Model of an ion on its first red and second blue sidebands with a Stark term and a Kerr term: lowest level of a sector

A doublet (σz = ±1, σ₊ = σ₋† = |↑⟩⟨↓|) couples to an untruncated oscillator a. In units of a's quantum,
H = a†a + 2.5σz − 0.5σz a†a + 0.25a†²a² + 0.2(aσ₊ + a†σ₋) + 0.6(a†²σ₊ + a²σ₋).
Enclose the lowest energy E among the states that H connects to |0,↓⟩ (no quanta).

Bounds are rounded outwards (lower ones down, upper ones up). Gaps, misses and percentage errors come from the printed numbers.

aσ₊ annihilates |0,↓⟩, and a†²σ₊ and a†σ₋ alternately generate |0,↓⟩, |2,↑⟩, |3,↓⟩, |5,↑⟩, |6,↓⟩, …. In this chain d(n) = ⟨n|H|n⟩ and β(n) = ⟨n−1|H|n⟩², counting sites from 0.
|3j,↓⟩: d(2j) = 3j − 2.5 + 0.5(3j) + 0.25(3j)(3j−1) = 2.25j² + 3.75j − 2.5, β(2j) = 0.04(3j).
|3j+2,↑⟩: d(2j+1) = (3j+2) + 2.5 − 0.5(3j+2) + 0.25(3j+2)(3j+1) = 2.25j² + 3.75j + 4, β(2j+1) = 0.36(3j+2)(3j+1).
Thus d = −2.5, 4, 3.5, 10, 14, 20.5, 29, 35.5, … and β = 0, 0.72, 0.12, 7.2, 0.24, 20.16, 0.36, 39.6, ….

For any weight q > 0, a link can lower the energy by at most qψ(n)² + (β/q)ψ(n−1)², by a completed square. So H ≥ diag R, with R(n) = d(n) − q(n) − β(n+1)/q(n+1) and q(0) = 0. The weights q(2j) = 3j and q(2j+1) = 2.5(3j+2) give
R(2j) = 2.25j² + 3.75j − 2.5 − 3j − 0.144(3j+1) = 2.25j² + 0.318j − 2.644,
R(2j+1) = 2.25j² + 3.75j + 4 − 2.5(3j+2) − 0.04 = 2.25j² − 3.75j − 1.04.
So R = −2.644, −1.04, −0.076, −2.54, 6.992, … and E ≥ R(0) = −2.644.

Now keep sites 0 to 3 exact. For the tail, q(2j) = 1.6(3j) and q(2j+1) = 2.5(3j+2) give
R(2j) = 2.25j² + 3.75j − 2.5 − 1.6(3j) − 0.144(3j+1) = 2.25j² − 1.482j − 2.644,
R(2j+1) = 2.25j² + 3.75j + 4 − 2.5(3j+2) − 0.025 = 2.25j² − 3.75j − 1.025.
Beyond site 3, R(n) ≥ R(5) = 0.475 ≥ x = −2.6094, so there the pivots of H − x, eliminated inwards by p(n) = d(n) − x − β(n+1)/p(n+1), are at least q(n). From q(4) = 9.6, rounding down:
p(3): 12.6094 − 0.24/9.6 → 12.5844
p(2): 6.1094 − 7.2/12.5844 → 5.5372
p(1): 6.6094 − 0.12/5.5372 → 6.5877
p(0): 0.1094 − 0.72/6.5877 → 0.0001
All are positive, so E ≥ −2.6094. The state ψ = (100, −13, 1) has Σψ² = 10170 and Σdψ² = −25000 + 676 + 3.5 = −24320.5, and the links subtract 2(1300√0.72 + 13√0.12) ≥ 2215.1, so ⟨H⟩ ≤ (−24320.5 − 2215.1)/10170 ≤ −2.6092.

The coupling lowers the level by S = d(0) − E ≈ 0.109. Each row is a separate certificate, whose pivots keep more digits than the worked ones.
last site kept | lower (pivots) | upper (chain cut there) | gap/S | time
1 | −2.60936 | −2.60894 | 0.0039 | 3 ms
2 | −2.609297 | −2.609262 | 3.2e-4 | 3 ms
3 | −2.609295855 | −2.609295781 | 6.8e-7 | 4 ms

The bound −2.644 misses by 32% of S, of which 76% is ⟨R⟩ − R(0) and 24% the dropped squares. Uncertified, ⟨a†a⟩ ≈ 0.0328 and ⟨σz⟩ ≈ −0.967.

Second-order perturbation theory about site 0 gives −2.5 − 0.72/6.5 ≈ −2.6107692, which is too low by 1.4% of S. Fourth order adds (0.72/6.5²)(0.72/6.5 − 0.12/6) ≈ 0.0015468, and the sum, −2.6092224, is too high by 0.067% of S.

With the couplings scaled by λ, new round weights, and the miss and S taken from each row's upper bound:
λ | bound from the least R | E | its miss/S
0.25 | −2.50900 | [−2.50692, −2.50691] | 30%
0.5 | −2.53600 | [−2.52760, −2.52759] | 30%
1.5 | −2.8240 | [−2.7423, −2.7422] | 34%
2 | −3.076 | [−2.924, −2.923] | 36%
3 | −3.796 | [−3.439, −3.438] | 38%